The head of the 1 ← 0 band of ²³Na¹²C

For the ⁴Σ⁻ state of ²³Na¹²C, with electron spin ignored, let ρ = r/(2.221 Å) > 0 be the scaled bond length and z = 1 − 1/ρ. At rotational quantum number J, in cm⁻¹,

H_J = 0.4334(−d²/dρ² + J(J + 1)/ρ²) + V, V = 113500z² − 103000z³ − 4000z⁴ − 14000z⁵ + 540000z⁶.

The constant B = 0.4334 belongs to the reduced mass 7.8845 u. V was fitted to CCSD(T)/def2-TZVPP energies from 1.90 to 2.88 Å (rms error 2 cm⁻¹ about its unrounded minimum) and made to keep a single well outside that range; the rounded numbers define H_J.

Its eigenvalues are E(v, J), v = 0, 1, …. The R branch has lines R(J) = E(1, J + 1) − E(0, J). Find a J at which they stop rising and turn back, and prove it. All claims are about this model, not about experiment.

Bounds, including derived ones, are rounded outwards (lower ones down, upper ones up). Widths come from the rounded bounds, not all of which are printed.

An uncertified grid solution has rotational constants B₀ = 0.430976 and B₁ = 0.426161. With m = J + 1 the lines are then near 437.31 + 0.857137m − 0.004815m², highest at J ≈ 88.0. The centrifugal term −4Dm³, with D = 0.4334²/113500 = 1.65×10⁻⁶, moves this to 75.9, and the grid's own lines peak at J = 77. A proof needs opposite signs for

R(77) − R(76) = E(1, 78) − E(1, 77) − E(0, 77) + E(0, 76),
R(78) − R(77) = E(1, 79) − E(1, 78) − E(0, 78) + E(0, 77).

Upper bounds alone decide neither. Sharp lower bounds up to v = 1 need a rough one on v = 2. Sturm's theorem gives V ≥ 81000(z + 0.007)² − 15 on z < 1. This Kratzer potential has the exact levels 81000·1.007²·(1 − g/n²) − 15, with g = 81000/0.4334 = 186894.324 and n = v + ½ + √(g + (J + ½)²). Hence E(2, 76) ≥ 3378.2 (n = 441.529127), E(2, 77) ≥ 3440.7 (n = 441.704479), E(2, 78) ≥ 3503.9 (n = 441.882036) and E(2, 79) ≥ 3567.9 (n = 442.061798).

At J = 78, the 2 functions ρ^(499.1 + k) exp(−484ρ), k = 0, 1, have Ritz values θ = 2814.297, 3222.366, rounded up. The residuals (H − θᵢ)φᵢ of the Ritz vectors have the Gram matrix

G ≈ [57.93, −29.01; −29.01, 217.9].

The distances to 3503.9 are d = 689.6, 281.5. Lehmann's lower bounds are the eigenvalues of the matrix form of Temple's formula,

θᵢδᵢⱼ − Gᵢⱼ/√(dᵢdⱼ) ≈ [2814.213, 0.066; 0.066, 3221.592],

namely E(0, 78) ≥ 2814.212 and E(1, 78) ≥ 3221.592.

The table's first two rows take their upper bounds from ρ^499.1 to ρ^500.1, times exp(−484ρ), and each later row adds one power at either end. Widths of enclosures are relative to 2B = 0.8668, the spacing of lines near the band's origin. Bounds that are not printed are kept to 7 decimals. Lehmann's times leave out optimizing the Kratzer potential and the exponents.

lower bounds | width of E(0, 78) | width of E(1, 78) | R(77) − R(76) | R(78) − R(77) | time
Kratzer | 3100% | 8700% | [−103, 103] | [−102, 103] | 200 ms
Lehmann, 2 functions | 9.8% | 89% | [−1.0, 0.9] | [−1.0, 1.0] | 20 ms
Lehmann, 4 functions | 0.19% | 85% | [−0.8, 0.8] | [−0.8, 0.8] | 20 ms
Lehmann, 6 functions | 0.0066% | 0.11% | [0.0066, 0.0088] | [−0.0054, −0.0034] | 30 ms
Lehmann, 8 functions | 2.3×10⁻⁵% | 0.0012% | [0.007655, 0.007672] | [−0.004429, −0.004401] | 30 ms
Lehmann, 10 functions | 1.2×10⁻⁵% | 6.9×10⁻⁵% | [0.0076643, 0.0076657] | [−0.0044135, −0.0044121] | 40 ms

Both signs are first decided with 6 functions. The last row gives

J | E(0, J) | E(1, J + 1) | R(J)
76 | [2686.7781543, 2686.7781544] | [3158.8198814, 3158.8198820] | [472.0417270, 472.0417277]
77 | [2750.1423720, 2750.1423721] | [3222.1917641, 3222.1917647] | [472.0493920, 472.0493927]
78 | [2814.2501147, 2814.2501148] | [3286.2950940, 3286.2950946] | [472.0449792, 472.0449799]

So the R branch of ²³Na¹²C turns back at J = 77, about 34.7 cm⁻¹ above the band's origin. The rigid estimate 88.0 is 11 lines too late, and the corrected one, 75.9, is 1 line too early.

Gaps and ratios use the printed bounds unless stated. Intermediate decimals and uncertified values are each rounded from full precision, but the formula for the lines and both estimates of J use the printed constants.